The three lowest ¹Pᵉ levels of He, with the repulsion screened at κ = 0.06

Two electrons move in continuous space around a fixed nucleus of charge 2. In atomic units,
H = p₁²/2 + p₂²/2 − 2/r₁ − 2/r₂ + exp(−0.06r₁₂)/r₁₂.
The ¹Pᵉ sector has L = 1, even parity and symmetry in the positions of 1 and 2. It has no s orbitals, so its continuum starts at E∞ = −0.5, the 2p energy of He⁺. Enclose its lowest levels E₁ ≤ E₂ ≤ E₃, relative to the binding energies Bₖ = E∞ − Eₖ, taking the bound on E₄ from a homotopy.

Bounds and the final ranges are rounded outwards (lower ends down, upper ends up), but Ritz values along the path to the nearest. Gaps, shortfalls and margins come from the printed numbers, unless stated otherwise.

The start. Dropping exp(−0.06r₁₂)/r₁₂ leaves the hydrogenic H(0), whose lowest ¹Pᵉ levels are at least −0.72223 (2p3p), −0.62500 (2p4p), −0.58000 (2p5p), −0.55556 (2p6p), −0.54082 (2p7p), −0.53125 (2p8p), −0.52470 (2p9p), −0.52000 (2p10p), −0.51653 (2p11p), −0.51389 (2p12p) and −0.51184 (2p13p).

The homotopy. H(t) = H(0) + t × exp(−0.06r₁₂)/r₁₂ increases with t, so a lower bound on a level holds for all later t. Each step picks a t at which level j is still under the known bound ρ on level j + 1, and bounds level j by Temple's inequality, Eⱼ ≥ ⟨H⟩ − σ²/(ρ − ⟨H⟩), for a function of 113 terms with variance σ². It starts from H(0)'s level 6 less a small allowance, and rounds each bound down:
t | known | ⟨H(t)⟩ | σ² | new
1 | E₆ ≥ −0.53126 | −0.531655 | 8.14e-9 | E₅ ≥ −0.53168
1 | E₅ ≥ −0.53168 | −0.540889 | 1.28e-7 | E₄ ≥ −0.54091
So the index falls from 6 to 4, and that level's Ritz value at t = 1 is −0.54090.

The lowest Ritz values along the path, in the homotopy's space of 113 terms:
t | E₁ | E₂ | E₃ | E₄ | E₅
0 | −0.72222 | −0.62500 | −0.58000 | −0.55556 | −0.54082
0.25 | −0.69505 | −0.61103 | −0.57248 | −0.55124 | −0.53818
0.5 | −0.67003 | −0.59860 | −0.56583 | −0.54740 | −0.53580
0.75 | −0.64719 | −0.58764 | −0.55998 | −0.54397 | −0.53363
1 | −0.62659 | −0.57807 | −0.55484 | −0.54090 | −0.53165

Temple and Lehmann. Take the bound on E₄ as ρ = −0.54091. No level lies between E₃ and ρ, so (H − E₃)(H + 0.54091) ≥ 0. Any ψ with ⟨H⟩ < −0.54091 and variance σ² then gives E₃ ≥ ⟨H⟩ − σ²/(−0.54091 − ⟨H⟩). Temple's bound uses the third Rayleigh–Ritz function, and Lehmann's the function that maximizes the right-hand side, among
ψ = AP(Ω) exp(−r₁ − 0.26r₂) + AP(Ω − 2) exp(−1.5r₁ − 1.5r₂) + (1 ↔ 2),
where wⱼ = xⱼ + iyⱼ, A = w₁z₂ − z₁w₂, and each P(n) is any polynomial of degree n in r₁, r₂, r₁₂ (absent for n < 0). The table gives the Ritz upper bound, that function's variance, the two lower bounds, and the gap from Lehmann to Ritz.
Ω | terms | Ritz | σ² | Temple | Lehmann | gap/B₃ | seconds
1 | 4 | −0.228 | 0.0439 | – | – | – | 0.04
2 | 10 | −0.540 | 0.00589 | – | – | – | 0.07
3 | 21 | −0.55433 | 7.28e-5 | −0.5598 | −0.55529 | 0.018 | 0.2
4 | 38 | −0.554829 | 8.00e-6 | −0.55541 | −0.554915 | 0.0016 | 0.3
5 | 63 | −0.554832 | 4.75e-6 | −0.55518 | −0.554847 | 2.7e-4 | 0.7
6 | 97 | −0.5548360 | 4.07e-7 | −0.554866 | −0.5548401 | 7.5e-5 | 1
7 | 142 | −0.55483628 | 1.64e-8 | −0.5548375 | −0.55483663 | 6.4e-6 | 2
8 | 199 | −0.5548362916 | 1.164e-9 | −0.554836376 | −0.554836323 | 5.7e-7 | 5
Up to Ω = 2 the Ritz value exceeds −0.54091, so no lower bound is given. At Ω = 3, by the unrounded values, Lehmann gives up about 1.2e-4 in ⟨H⟩ to cut σ² from 7.28e-5 to 1.42e-5. Interval arithmetic certifies −0.554836323 ≤ E₃ ≤ −0.5548362916, and the upper bound gives the scale B₃ ≈ 0.05484.

A certificate of 10 terms:
ψ = (1 − 0.693r₂ − 0.132r₁₂ + 0.0974r₂² + 0.0141r₂r₁₂ − 0.000013r₁r₁₂ + 0.00456r₁₂² − 0.00354r₂³ − 0.000572r₂r₁₂² + 0.00000514r₂r₁₂³) A exp(−r₁ − 0.26r₂) + (1 ↔ 2)
has ⟨H⟩ ≈ −0.554292 and σ² ≈ 1.42e-5. Subtracting 1.42e-5/0.013382 gives E₃ ≥ −0.55536, which is 0.0095 B₃ short of the upper bound. Refitting without each term in turn, with unrounded coefficients, multiplies the shortfall by 8.3, 26, 3.7, 33, 1.9, 1.0, 1.8, 42, 1.5, 1.2.

Where the slack in E₃ is. By quadrature, each range of the larger distance holds these shares of the Ritz function's probability and variance:
max(r₁, r₂) | probability at Ω = 6 | σ² at Ω = 3 | σ² at Ω = 6
below 1 | < 0.1% | 4.4% | 27.6%
1 to 5 | 2.1% | 61.1% | 44.3%
5 to 20 | 20.4% | 21.7% | 20.2%
20 to 60 | 77.5% | 12.8% | 7.5%
above 60 | < 0.1% | < 0.1% | 0.4%

Level 2. The lower bound on E₃, rounded down, now serves as ρ = −0.5549, with
ψ = AP(Ω) exp(−r₁ − 0.42r₂) + AP(Ω − 2) exp(−1.5r₁ − 1.5r₂) + (1 ↔ 2).
Ω | terms | Ritz | σ² | Temple | Lehmann | gap/B₂ | seconds
1 | 4 | −0.522 | 0.0194 | – | – | – | 0.05
2 | 10 | −0.5752 | 8.26e-4 | −0.616 | −0.590 | 0.19 | 0.07
3 | 21 | −0.57798 | 4.79e-5 | −0.5801 | −0.57820 | 0.0028 | 0.2
4 | 38 | −0.5780715 | 1.45e-6 | −0.578135 | −0.5780779 | 8.2e-5 | 0.4
5 | 63 | −0.57807271 | 3.23e-8 | −0.5780742 | −0.57807337 | 8.5e-6 | 0.8
6 | 97 | −0.578072717 | 6.11e-9 | −0.57807299 | −0.57807284 | 1.6e-6 | 2
Up to Ω = 1 the Ritz value exceeds −0.5549, so no lower bound is given. At Ω = 2, by the unrounded values, Lehmann gives up about 0.0012 in ⟨H⟩ to cut σ² from 8.26e-4 to 2.94e-4. So −0.57807284 ≤ E₂ ≤ −0.578072717, and the upper bound gives the scale B₂ ≈ 0.07807.

A certificate of 9 terms:
ψ = (r₂ + 0.902r₁ + 0.328r₁₂ − 0.357r₁r₂ + 0.209r₁r₁₂ + 0.0264r₁r₂² − 0.0201r₁r₂r₁₂ − 0.00145r₂r₁₂² − 0.0013r₂⁴) A exp(−r₁ − 0.42r₂) + (1 ↔ 2)
has ⟨H⟩ ≈ −0.578055 and σ² ≈ 6.07e-6. Subtracting 6.07e-6/0.023155 gives E₂ ≥ −0.57832, which is 0.0032 B₂ short of the upper bound. Refitted without each term in turn, the shortfall grows by factors of 91, 7.9, 14, 10, 5.7, 6.3, 4.2, 4.6, 200.

Uncertified moments of three trial functions for E₂, where a cusp is the mean logarithmic slope of ψ/A at contact:
function | Ritz, Ω = 2 | Lehmann, Ω = 2 | Ritz, Ω = 6
⟨r₁⟩ = ⟨r₂⟩ | 7.976 | 7.641 | 9.258
⟨r₁₂⟩ | 13.82 | 13.17 | 16.30
⟨1/r₁₂⟩ | 0.08957 | 0.09669 | 0.07448
cusp in r₁ (Kato's value: −1) | −1.028 | −1.007 | −1.000

Level 1. The lower bound on E₂, rounded down, now serves as ρ = −0.5781, with
ψ = AP(Ω) exp(−r₁ − 0.56r₂) + AP(Ω − 2) exp(−1.5r₁ − 1.5r₂) + (1 ↔ 2).
Ω | terms | Ritz | σ² | Temple | Lehmann | gap/B₁ | seconds
0 | 1 | −0.5844 | 0.0167 | −3.3 | −3.3 | 21 | 0.04
1 | 4 | −0.6246 | 8.23e-4 | −0.643 | −0.6319 | 0.058 | 0.04
2 | 10 | −0.62653 | 3.32e-5 | −0.62722 | −0.62668 | 0.0012 | 0.07
3 | 21 | −0.6265885 | 1.49e-6 | −0.626620 | −0.6265926 | 3.2e-5 | 0.3
4 | 38 | −0.62658967 | 2.523e-8 | −0.62659020 | −0.62659005 | 3.0e-6 | 0.5
So −0.62659005 ≤ E₁ ≤ −0.62658967, and the upper bound gives the scale B₁ ≈ 0.1266.

A certificate of 8 terms:
ψ = (1 + 0.372r₁ + 0.062r₂² − 0.103r₁r₂ + 0.0493r₂r₁₂ + 0.0688r₁r₁₂ + 0.00543r₂³ − 0.00294r₂²r₁₂) A exp(−r₁ − 0.56r₂) + (1 ↔ 2)
has ⟨H⟩ ≈ −0.626495 and σ² ≈ 1.13e-5. Subtracting 1.13e-5/0.048395 gives E₁ ≥ −0.62673, which is 0.0011 B₁ short of the upper bound. Refitted without each term in turn, the shortfall grows by factors of 5.1, 3.9, 3.3, 7.8, 11, 7.6, 2.5, 2.6.

What mattered for E₁. With the space at Ω = 3 restricted in one way at a time, the unrounded bounds lie this far from the unrounded Ritz value at Ω = 4, in units of B₁:
restriction | terms | Ritz above | Lehmann below
full space | 21 | 9.3e-6 | 2.2e-5
without exp(−1.5r₁ − 1.5r₂) | 20 | 1.2e-5 | 2.3e-5
no r₁₂ in P | 11 | 0.0063 | 0.052
even powers of r₁₂ in P | 14 | 3.2e-4 | 0.0077
P linear in r₁₂ | 17 | 2.8e-5 | 4.1e-4
P quadratic in r₁₂ | 20 | 9.4e-6 | 2.8e-5

What the starting level buys:
start at t = 0 | steps in t | E₄ ≥ | margin over E₃'s upper bound, in B₃
E₄ ≥ −0.55556 | none | −0.55556 | too low
E₅ ≥ −0.54082 | 1 | −0.54103 | 0.25
E₆ ≥ −0.53126 | 1, 1 | −0.54091 | 0.25
E₇ ≥ −0.5247 | 1, 1, 1 | −0.54091 | 0.25
E₈ ≥ −0.52 | 1, 1, 1, 1 | −0.54091 | 0.25
E₉ ≥ −0.51653 | 1, 1, 1, 1, 1 | −0.54091 | 0.25
E₁₀ ≥ −0.51389 | 1, 1, 1, 1, 1, 1 | −0.54091 | 0.25
E₁₁ ≥ −0.51184 | 1, 1, 1, 1, 1, 1, 1 | −0.54091 | 0.25

What follows. One unit of energy is about 27.211 eV, and the approximate values come from the lower ends. The last 2 columns show how far each lower bound falls short of the best upper one, divided by that level's scale.
k | Bₖ | ≈ Bₖ in eV | H(0) | Lehmann
1 | 0.12658967 to 0.12659005 | 3.44 | 0.76 | 3.0e-6
2 | 0.078072717 to 0.078072840 | 2.12 | 0.60 | 1.6e-6
3 | 0.0548362916 to 0.0548363230 | 1.49 | 0.46 | 5.7e-7
The fourth ¹Pᵉ level is bound by at most 0.041.